A lower bound worked in full for H₂PNH⁻, (4e, 4o)

The model geometry is Cs, with these bond lengths in Å: P–N 1.66; N–H1 1.02; P–H2, P–H3 1.48. Angles: H2–P–N 107°, H1–N–P 103°. Dihedral: H2–P–N–H1 134°. H is the Coulomb Hamiltonian of 4 electrons in the 4 natural orbitals of a ¹A′ CASSCF/cc-pVDZ solution, with 11 inner orbitals (9 a′, 2 a″) kept full.

Orbitals (Cs labels; main atomic weights):
1 (a′): σ(P–H); H2/H3 1s 50%, P 3p 41%
2 (a″): σ(P–H); H2/H3 1s 64%, P 3p 30%
3 (a′): σ*(P–H); H2/H3 1s 46%, P 3p 32%
4 (a″): σ*(P–H); P 3p 47%, H2/H3 1s 35%, non-valence 11%

With E_pq = Σ_σ a†_pσ a_qσ, and leaving out the constant energy of the nuclei and inner orbitals, H = Σ h_pq E_pq + ½ Σ (pq|rs)(E_pq E_rs − δ_qr E_ps). The integrals below, rounded to whole millihartrees (mEh), define this finite model, whose lower bounds say nothing about the continuum. Those not related to them by permutation symmetry are zero.
h₁₁ = −1518, h₂₂ = −1365, h₃₃ = −857, h₄₄ = −747, h₁₃ = 40, h₂₄ = 48
(11|11) = 458, (22|22) = 424, (33|33) = 488, (44|44) = 431, (11|22) = 424, (11|33) = 458, (11|44) = 409, (22|33) = 432, (22|44) = 411, (33|44) = 433
(12|12) = 130, (13|13) = 88, (14|14) = 50, (23|23) = 75, (24|24) = 84, (34|34) = 118
(11|13) = −10, (11|24) = −33, (12|14) = −51, (12|23) = 71, (12|34) = −114, (13|22) = 20, (13|24) = −69, (13|33) = −2, (13|44) = 9, (14|23) = −59, (14|34) = 56, (22|24) = −33, (23|34) = −75, (24|33) = −41, (24|44) = −13

Enclose its lowest singlet energy E by a trial state and a certificate short enough to check.

Energy bounds are rounded outwards (lower ones down, upper ones up), and floors on eigenvalues and the certificate's constant are rounded down. Gaps come from the printed energies.

The determinant Φ with occupations |2200⟩ has E₀ = 2h₁₁ + 2h₂₂ + (11|11) + (22|22) + 4(11|22) − 2(12|12) = −3448. These orthogonal functions have its spin:
E₄₂²Φ/2, with coupling to Φ (24|24) = 84, lies −2h₂₂ + 2h₄₄ − (22|22) + (44|44) − 4(11|22) + 4(11|44) + 2(12|12) − 2(14|14) = 1343 above it
E₃₁²Φ/2, with coupling to Φ (13|13) = 88, lies −2h₁₁ + 2h₃₃ − (11|11) + (33|33) − 4(11|22) + 4(22|33) + 2(12|12) − 2(23|23) = 1494 above it
E₃₁E₄₂Φ, with squared norm 4 and coupling to Φ 4(13|24) − 2(14|23) = −158
E₃₂²Φ/2, with coupling to Φ (23|23) = 75
E₄₁²Φ/2, with coupling to Φ (14|14) = 50
On Φ and these, H − E₀ has the lower triangle [0; 84, 1343; 88, 0, 1494; −158, −48, −48, 6054; 75, 118, 130, 346, 1300; 50, 130, 118, 346, 0, 1555]. The coefficients 1, −0.05, −0.05, 0.03, −0.05, −0.03 give E ≤ −3448 − 19.3782/1.012 ≤ −3467.14. Full CI, which is numerically exact, gives E ≤ −3477.635, so the correlation energy E₀ − E is 29.635 mEh.

On 4 electrons, H is a sum over pairs of K = (h + h′)/3 + v, where h and h′ act on the pair's two electrons and v is their repulsion. A singlet has on average 3 singlet and 3 triplet pairs. Each costs at least K's lowest eigenvalue for its spin (the D condition). The normalized pair 11 has 2×(−1518)/3 + 458 = −554.0, and 12 has (−1518 − 1365)/3 + 424 ± 130. Here are K's blocks, as rounded lower triangles, each with a floor on its eigenvalues that was proved by exact elimination.
Singlet 11, 13, 22, 24, 33, 44: [−554.0; 4.7, −245.7; 130.0, 100.4, −486.0; −72.1, −173.0, −24.0, −209.0; 88.0, 16.0, 75.0, −106.1, −83.3; 50.0, 79.2, 84.0, 4.2, 118.0, −67.0] ≥ −673.4
Singlet 12, 14, 23, 34: [−407.0; −68.0, −296.0; 104.3, −183.0, −233.7; −128.0, 78.3, −100.0, 16.3] ≥ −472.6
Triplet 12, 14, 23, 34: [−667.0; 34.0, −396.0; 37.7, −45.0, −383.7; −10.0, −33.7, −50.0, −219.7] ≥ −677.7
Triplet 13, 24: [−421.7; −55.0, −377.0] ≥ −458.8
So E ≥ −3×673.4 − 3×677.7 = −4053.3, a gap of 1943% of the correlation energy.

Holes give the Q condition. The full shell has the Fock elements F₁₁ = −1518 + 458 + 2×424 − 130 + 2×458 − 88 + 2×409 − 50 = 1254, F₂₂ = −1365 + 424 + 2×424 − 130 + 2×432 − 75 + 2×411 − 84 = 1304, F₃₃ = −857 + 488 + 2×458 − 88 + 2×432 − 75 + 2×433 − 118 = 1996, F₄₄ = −747 + 431 + 2×409 − 50 + 2×411 − 84 + 2×433 − 118 = 1938, F₁₃ = −41 and F₂₄ = −20, and the energy tr(h + F) = 2005. Its 4 holes have −F for h and the same repulsion, and form 3 singlet and 3 triplet pairs.
Singlet 11, 13, 22, 24, 33, 44: [−378.0; 5.2, −537.3; 130.0, 100.4, −445.3; −72.1, −173.0, −37.2, −585.7; 88.0, 16.5, 75.0, −106.1, −842.7; 50.0, 79.2, 84.0, −9.0, 118.0, −861.0] ≥ −995.5
Singlet 12, 14, 23, 34: [−298.7; −77.3, −605.0; 104.7, −183.0, −593.0; −128.0, 78.7, −109.3, −760.3] ≥ −825.3
Triplet 12, 14, 23, 34: [−558.7; 24.7, −705.0; 37.3, −45.0, −743.0; −10.0, −33.3, −40.7, −996.3] ≥ −1008.1
Triplet 13, 24: [−713.3; −55.0, −753.7] ≥ −792.1
So E ≥ 2005 − 3×995.5 − 3×1008.1 = −4005.8, a gap of 1782%.

Subtracting squares first does better. Let γ_pq = ⟨E_pq⟩ and Γ_pq,rs = Σ_στ ⟨a†_pσ a†_qτ a_sτ a_rσ⟩ = Γ_qp,sr = Γ_rs,pq in a real state, so that ⟨H⟩ = Σ h_pq γ_pq + ½ Σ (pr|qs) Γ_pq,rs. ‖B‖² is ⟨B†B⟩ summed over any spin components, P†_pq = a†_p↑a†_q↓ + a†_q↑a†_p↓ (one term if p = q), and σ_pq = a†_p σ a_q with Pauli's matrices.
s₁ = ‖P†₁₂ + 0.52P†₂₃ − 0.37P†₁₄ − 0.1P†₃₄‖² = 2.8346 − 1.1369γ₁₁ − 1.2704γ₂₂ − 0.2804γ₃₃ − 0.1469γ₄₄ − 1.114γ₁₃ + 0.844γ₂₄ + Γ₁₂,₁₂ + Γ₁₂,₂₁ + 0.1369Γ₁₄,₁₄ + 0.1369Γ₁₄,₄₁ + 0.2704Γ₂₃,₂₃ + 0.2704Γ₂₃,₃₂ + 0.01Γ₃₄,₃₄ + 0.01Γ₃₄,₄₃ − 0.74Γ₁₂,₁₄ + 1.04Γ₁₂,₂₃ + 1.04Γ₁₂,₃₂ − 0.2Γ₁₂,₃₄ − 0.74Γ₁₂,₄₁ − 0.2Γ₁₂,₄₃ − 0.3848Γ₁₄,₂₃ − 0.3848Γ₁₄,₃₂ + 0.074Γ₁₄,₃₄ + 0.074Γ₁₄,₄₃ − 0.104Γ₂₃,₃₄ − 0.104Γ₂₃,₄₃
s₂ = ‖P†₂₂ + 0.89P†₁₁ + 0.13P†₃₃ + 0.1P†₄₄‖² = 1.819 − 0.7921γ₁₁ − γ₂₂ − 0.0169γ₃₃ − 0.01γ₄₄ + 0.39605Γ₁₁,₁₁ + 0.5Γ₂₂,₂₂ + 0.00845Γ₃₃,₃₃ + 0.005Γ₄₄,₄₄ + 0.89Γ₁₁,₂₂ + 0.1157Γ₁₁,₃₃ + 0.089Γ₁₁,₄₄ + 0.13Γ₂₂,₃₃ + 0.1Γ₂₂,₄₄ + 0.013Γ₃₃,₄₄
s₃ = ‖σ₁₁‖² = 3γ₁₁ − 3Γ₁₁,₁₁
s₄ = ‖P†₁₃ + 0.8P†₂₂ − 0.71P†₂₄ + 0.07P†₄₄‖² = 3.6531 − γ₁₁ − 1.1441γ₂₂ − γ₃₃ − 0.509γ₄₄ + 1.2354γ₂₄ + Γ₁₃,₁₃ + Γ₁₃,₃₁ + 0.32Γ₂₂,₂₂ + 0.5041Γ₂₄,₂₄ + 0.5041Γ₂₄,₄₂ + 0.00245Γ₄₄,₄₄ + 1.6Γ₁₃,₂₂ − 1.42Γ₁₃,₂₄ − 1.42Γ₁₃,₄₂ + 0.14Γ₁₃,₄₄ − 1.136Γ₂₂,₂₄ + 0.056Γ₂₂,₄₄ − 0.0994Γ₂₄,₄₄
s₅ = ‖P†₁₁ − 0.85P†₂₄ + 0.67P†₁₃ + 0.1P†₃₃‖² = 3.3528 − 1.4489γ₁₁ − 0.7225γ₂₂ − 0.4589γ₃₃ − 0.7225γ₄₄ − 1.474γ₁₃ + 0.5Γ₁₁,₁₁ + 0.4489Γ₁₃,₁₃ + 0.4489Γ₁₃,₃₁ + 0.7225Γ₂₄,₂₄ + 0.7225Γ₂₄,₄₂ + 0.005Γ₃₃,₃₃ + 1.34Γ₁₁,₁₃ − 1.7Γ₁₁,₂₄ + 0.1Γ₁₁,₃₃ − 1.139Γ₁₃,₂₄ + 0.134Γ₁₃,₃₃ − 1.139Γ₁₃,₄₂ − 0.17Γ₂₄,₃₃
s₆ = ‖E₂₄ − 0.91E₁₃ − 0.14E₃₁ + 0.13E₄₂‖² = 0.0196γ₁₁ + 0.0169γ₂₂ + 0.8281γ₃₃ + γ₄₄ + 0.8477Γ₁₃,₃₁ + 1.0169Γ₂₄,₄₂ + 0.2548Γ₁₁,₃₃ − 0.5166Γ₁₂,₃₄ − 1.8564Γ₁₄,₃₂ + 0.26Γ₂₂,₄₄
s₇ = ‖σ₁₃ − 0.87σ₂₄ − 0.12σ₃₁ + 0.11σ₄₂‖² = 0.0432γ₁₁ + 0.0363γ₂₂ + 3γ₃₃ + 2.2707γ₄₄ − 2.0288Γ₁₃,₁₃ − 1.0144Γ₁₃,₃₁ − 1.538Γ₂₄,₂₄ − 0.769Γ₂₄,₄₂ + 0.72Γ₁₁,₃₃ − 0.4288Γ₁₂,₃₄ − 0.8576Γ₁₂,₄₃ + 3.5328Γ₁₄,₂₃ + 1.7664Γ₁₄,₃₂ + 0.5742Γ₂₂,₄₄
s₈ = ‖σ₂₃ − 0.94σ₁₄ − 0.11σ₃₂ + 0.08σ₄₁‖² = 0.0192γ₁₁ + 0.0363γ₂₂ + 3γ₃₃ + 2.6508γ₄₄ − 1.78Γ₁₄,₁₄ − 0.89Γ₁₄,₄₁ − 2.0242Γ₂₃,₂₃ − 1.0121Γ₂₃,₃₂ + 0.4512Γ₁₁,₄₄ − 0.7336Γ₁₂,₃₄ − 0.3668Γ₁₂,₄₃ + 3.7952Γ₁₃,₂₄ + 1.8976Γ₁₃,₄₂ + 0.66Γ₂₂,₃₃
s₉ = ‖E₂₃ − 0.93E₁₄ + 0.09E₃₂ − 0.06E₄₁‖² = 0.0036γ₁₁ + 0.0081γ₂₂ + γ₃₃ + 0.8649γ₄₄ + 0.8685Γ₁₄,₄₁ + 1.0081Γ₂₃,₃₂ + 0.1116Γ₁₁,₄₄ − 0.2874Γ₁₂,₄₃ − 1.8708Γ₁₃,₄₂ + 0.18Γ₂₂,₃₃

In ⟨H⟩ − 128s₁ − 144s₂ − 12.8s₃ − 81s₄ − 53s₅ − 86s₆ − 41.2s₇ − 37.6s₈ − 74s₉, these coefficients change:
constant: −2.8346×128 − 1.819×144 − 3.6531×81 − 3.3528×53 ≥ −1098.37
γ₁₁: −1518 + 1.1369×128 + 0.7921×144 − 3×12.8 + 81 + 1.4489×53 − 0.0196×86 − 0.0432×41.2 − 0.0192×37.6 − 0.0036×74 ≈ −1143.48
γ₂₂: −1365 + 1.2704×128 + 144 + 1.1441×81 + 0.7225×53 − 0.0169×86 − 0.0363×41.2 − 0.0363×37.6 − 0.0081×74 ≈ −932.34
γ₃₃: −857 + 0.2804×128 + 0.0169×144 + 81 + 0.4589×53 − 0.8281×86 − 3×41.2 − 3×37.6 − 74 ≈ −1094.97
γ₄₄: −747 + 0.1469×128 + 0.01×144 + 0.509×81 + 0.7225×53 − 86 − 2.2707×41.2 − 2.6508×37.6 − 0.8649×74 ≈ −990.46
γ₁₃: 80 + 1.114×128 + 1.474×53 ≈ 300.71
γ₂₄: 96 − 0.844×128 − 1.2354×81 ≈ −112.1
Γ₁₁,₁₁: 229 − 0.39605×144 + 3×12.8 − 0.5×53 ≈ 183.87
Γ₁₂,₁₂: 424 − 128 = 296
Γ₁₂,₂₁: 130 − 128 = 2
Γ₁₃,₁₃: 458 − 81 − 0.4489×53 + 2.0288×41.2 ≈ 436.79
Γ₁₃,₃₁: 88 − 81 − 0.4489×53 − 0.8477×86 + 1.0144×41.2 ≈ −47.9
Γ₁₄,₁₄: 409 − 0.1369×128 + 1.78×37.6 ≈ 458.4
Γ₁₄,₄₁: 50 − 0.1369×128 + 0.89×37.6 − 0.8685×74 ≈ 1.67
Γ₂₂,₂₂: 212 − 0.5×144 − 0.32×81 = 114.08
Γ₂₃,₂₃: 432 − 0.2704×128 + 2.0242×37.6 ≈ 473.5
Γ₂₃,₃₂: 75 − 0.2704×128 + 1.0121×37.6 − 1.0081×74 ≈ 3.84
Γ₂₄,₂₄: 411 − 0.5041×81 − 0.7225×53 + 1.538×41.2 ≈ 395.24
Γ₂₄,₄₂: 84 − 0.5041×81 − 0.7225×53 − 1.0169×86 + 0.769×41.2 ≈ −50.9
Γ₃₃,₃₃: 244 − 0.00845×144 − 0.005×53 ≈ 242.52
Γ₃₄,₃₄: 433 − 0.01×128 = 431.72
Γ₃₄,₄₃: 118 − 0.01×128 = 116.72
Γ₄₄,₄₄: 215.5 − 0.005×144 − 0.00245×81 ≈ 214.58
Γ₁₁,₁₃: −20 − 1.34×53 = −91.02
Γ₁₁,₂₂: 130 − 0.89×144 = 1.84
Γ₁₁,₂₄: −102 + 1.7×53 = −11.9
Γ₁₁,₃₃: 88 − 0.1157×144 − 0.1×53 − 0.2548×86 − 0.72×41.2 ≈ 14.46
Γ₁₁,₄₄: 50 − 0.089×144 − 0.4512×37.6 − 0.1116×74 ≈ 11.96
Γ₁₂,₁₄: −66 + 0.74×128 = 28.72
Γ₁₂,₂₃: 142 − 1.04×128 = 8.88
Γ₁₂,₃₂: 40 − 1.04×128 = −93.12
Γ₁₂,₃₄: −138 + 0.2×128 + 0.5166×86 + 0.4288×41.2 + 0.7336×37.6 ≈ −22.72
Γ₁₂,₄₁: −102 + 0.74×128 = −7.28
Γ₁₂,₄₃: −118 + 0.2×128 + 0.8576×41.2 + 0.3668×37.6 + 0.2874×74 ≈ −22.01
Γ₁₃,₂₂: 142 − 1.6×81 = 12.4
Γ₁₃,₂₄: −228 + 1.42×81 + 1.139×53 − 3.7952×37.6 ≈ −195.31
Γ₁₃,₃₃: −4 − 0.134×53 ≈ −11.1
Γ₁₃,₄₂: −118 + 1.42×81 + 1.139×53 − 1.8976×37.6 + 1.8708×74 ≈ 124.48
Γ₁₃,₄₄: 112 − 0.14×81 = 100.66
Γ₁₄,₂₃: −228 + 0.3848×128 − 3.5328×41.2 ≈ −324.3
Γ₁₄,₃₂: −138 + 0.3848×128 + 1.8564×86 − 1.7664×41.2 ≈ −1.87
Γ₁₄,₃₄: 18 − 0.074×128 ≈ 8.53
Γ₁₄,₄₃: 112 − 0.074×128 ≈ 102.53
Γ₂₂,₂₄: −66 + 1.136×81 ≈ 26.02
Γ₂₂,₃₃: 75 − 0.13×144 − 0.66×37.6 − 0.18×74 ≈ 18.14
Γ₂₂,₄₄: 84 − 0.1×144 − 0.056×81 − 0.26×86 − 0.5742×41.2 ≈ 19.05
Γ₂₃,₃₄: −150 + 0.104×128 ≈ −136.69
Γ₂₃,₄₃: −82 + 0.104×128 ≈ −68.69
Γ₂₄,₃₃: −150 + 0.17×53 = −140.99
Γ₂₄,₄₄: −26 + 0.0994×81 ≈ −17.95
Γ₃₃,₄₄: 118 − 0.013×144 ≈ 116.13
Sharing each, unrounded, among its equal moments gives new integrals, and a new K.
Singlet 11, 13, 22, 24, 33, 44: [−394.58; 6.52, −357.25; 1.84, 8.77, −393.40; −8.41, −35.42, −8.03, −296.59; 14.46, 63.03, 18.14, −99.69, −244.94; 11.96, 71.18, 19.05, −39.11, 116.13, −231.14] ≥ −396.10
Singlet 12, 14, 23, 34: [−393.94; −7.96, −251.24; 8.00, −163.08, −198.43; −22.37, 105.65, −121.37, −146.70] ≥ −396.08
Triplet 12, 14, 23, 34: [−397.94; −0.68, −254.58; 0.88, −161.21, −206.11; −0.36, 3.12, −15.32, −380.14] ≥ −397.96
Triplet 13, 24: [−261.45; −159.89, −194.80] ≥ −391.46
So E ≥ −1098.37 − 3×396.10 − 3×397.96 = −3480.55, a gap of 9.8%, and with the short trial state −3480.55 ≤ E ≤ −3467.14.

What each square buys, with the weights optimized afresh each time:
square | E ≥ with those up to it | E ≥ with all but it
s₁ | −3769 | −3759
s₂ | −3598.5 | −3731
s₃ | −3554.3 | −3526.2
s₄ | −3522.1 | −3534.3
s₅ | −3505.7 | −3508.3
s₆ | −3499.3 | −3490.3
s₇ | −3493.5 | −3494.4
s₈ | −3482.0 | −3490.2
s₉ | −3480.4 | −3482.0

A semidefinite program over all squares of aa, a†a† and a†a (DQG) certifies −3478.105 (a gap of 1.6%, in 0.02 s). Adding T1 and T2′, the sums of two squares of cubic operators whose three-electron terms cancel, gives −3477.636 (exact but for rounding).